Relaxation of a shock in a biased exclusion process with up to 2 particles a site

A particle hops from a site with a to a neighbour with b at rate u(a)v(b) times 3/4 to the right and 1/4 to the left, where u(1…2) = 4, 3 and v(0…1) = 3, 4. Detailed balance makes minus the generator similar to a symmetric H = Σhᵢ on the infinite chain. Bound Δ, the infimum of its positive spectrum over finite changes to the empty chain, the full chain and the kink that is empty on the left and full on the right.

All bounds are rounded outwards (lower ones down, upper ones up). The percentage width comes from the printed bounds, as does the percentage after “more than”, which is rounded up.

By occupations, minus the generator has these nonzero blocks on one bond:
01 10 (and 1 more with this spectrum): [[3,−3], [−9,9]], eigenvalues 0, 12
02 11 20: [[9,−9,0], [−48,64,−16], [0,−27,27]]/4, characteristic polynomial x(16x² − 400x + 1683), eigenvalues 0, (50 − √817)/4, (50 + √817)/4
The largest eigenvalue of any block is at most 197/10. The slowest blocks on two bonds are
001 010 100 (and 1 more with this spectrum): [[3,−3,0], [−9,12,−3], [0,−9,9]], characteristic polynomial x(x² − 24x + 117), eigenvalues 0, 12 − 3√3, 12 + 3√3
002 011 020 101 110 200 (and 1 more with this spectrum): [[9,−9,0,0,0,0], [−48,76,−16,−12,0,0], [0,−27,36,0,−9,0], [0,−36,0,48,−12,0], [0,0,−48,−36,100,−16], [0,0,0,0,−27,27]]/4, eigenvalues 0, 3.87, 6.81, 10.8, 22.5, …
012 021 102 111 120 201 210: [[24,−12,−12,0,0,0,0], [−36,45,0,−9,0,0,0], [−36,0,45,−9,0,0,0], [0,−48,−48,128,−16,−16,0], [0,0,0,−27,39,0,−12], [0,0,0,−27,0,39,−12], [0,0,0,0,−36,−36,72]]/4, eigenvalues 0, 4.09, 39/4, 45/4, 14.7, …

Upper bounds. A lone particle or hole has the band w(1 − (√3/2)cos k), with w = 12, so Δ ≤ 1.608. A kink's sector has exactly one zero mode, so by min–max the second level of any truncation is at least Δ. The configurations …0022…, …001122…, …0010122…, …002022…, …0012122… give [[9,−9,0,0,0], [−48,88,−12,−16,−12], [0,−36,72,0,0], [0,−27,0,45,0], [0,−36,0,0,72]]/4, whose lowest level is about 0.545 and whose second is at most 8.87. A droplet, a few particles in the empty chain or holes in the full one, has no zero mode, so its first level counts. It is taken up to translation, at k = 0. Keeping more and more configurations, and leaving out sectors that repeat a last bound:
sector of | configurations kept | Δ ≤ | seconds, including any abandoned larger truncations
…0022… | 5, 19, 147 | 8.87, 4.17, 2.19 | 0.7
…00122… | 6, 22, 164 | 9.06, 4.96, 2.67 | 0.4
…00200… | 3, 5, 9, 15, 31 | 3.42, 2.88, 2.70, 2.68, 2.67 | 0.03
…002100… | 8, 19, 53, 134, 526 | 4.93, 3.88, 3.61, 3.59, 3.59 | 0.7

Lower bounds. Let εₘ be the least nonzero level of m consecutive terms with open ends. Terms more than 1 apart commute, so their products are ≥ 0, and ‖h‖ ≤ 19.7. Squaring the block and adding its translates, as Knabe did, then gives Δ ≥ (mεₘ − 19.7)/(m − 1), which no length below makes positive. Gosset and Mozgunov's weights j(m + 1 − j) on the terms give (28/27)(ε₆ − 591/280) at m = 6. More flexibly, a semidefinite program makes Σᵢⱼhᵢhⱼ/(m − |i − j|) − γΣhᵢ/m + Y⊗1 − 1⊗Y ≥ 0 on the block, where Y acts on the excited states of m − 1 terms, within each class of strings that they connect. Over all translates Y cancels and only distant products are missing, so H² ≥ γH and Δ ≥ γ.
m | largest matrix | εₘ ≥ | particles in it | Gosset–Mozgunov | unknowns in Y | γ | seconds
2 | 7 | 3.869 | 2 | none | 5 | 0.959 | 0.04
3 | 19 | 2.995 | 4 | none | 57 | 1.48 | 0.07
4 | 51 | 2.588 | 4 | none | 513 | 1.562 | 0.4
5 | 141 | 2.314 | 6 | none | 4355 | 1.578 | 24
6 | 393 | 2.153 | 6 | 0.0438 | – | not run | 0.5

What mattered at m = 4. Each version of that inequality is limited by a worst block state (uncertified), whose products at distance 0, 1, … add up to about the best γ, in units of its energy. With Y = 0 it has 16, 34, 34, 16% of its energy on successive terms (averaged over degenerate states), whereas Y forces equal shares.
version | % of its energy in the leading parts of h, by particles n on the bond | products by distance | γ
Y = 0 | n = 2: 39.0, n = 1: 30.5, n = 3: 30.5 | 9.948, −9.420, 0.0002, ≈0 | 0.528
no products beyond distance 1 | n = 2: 36, n = 1: 32, n = 3: 32 | 10.085, −8.621 | 1.46
full | n = 1: 38, n = 3: 38, n = 2: 24 | 10.648, −9.127, 0.038, 0.003 | 1.562

So 1.578 ≤ Δ ≤ 1.608, a width of 1.9% of the upper bound. No kink or droplet has a positive level more than 1.9% below the lower of the lone particle's and hole's bands.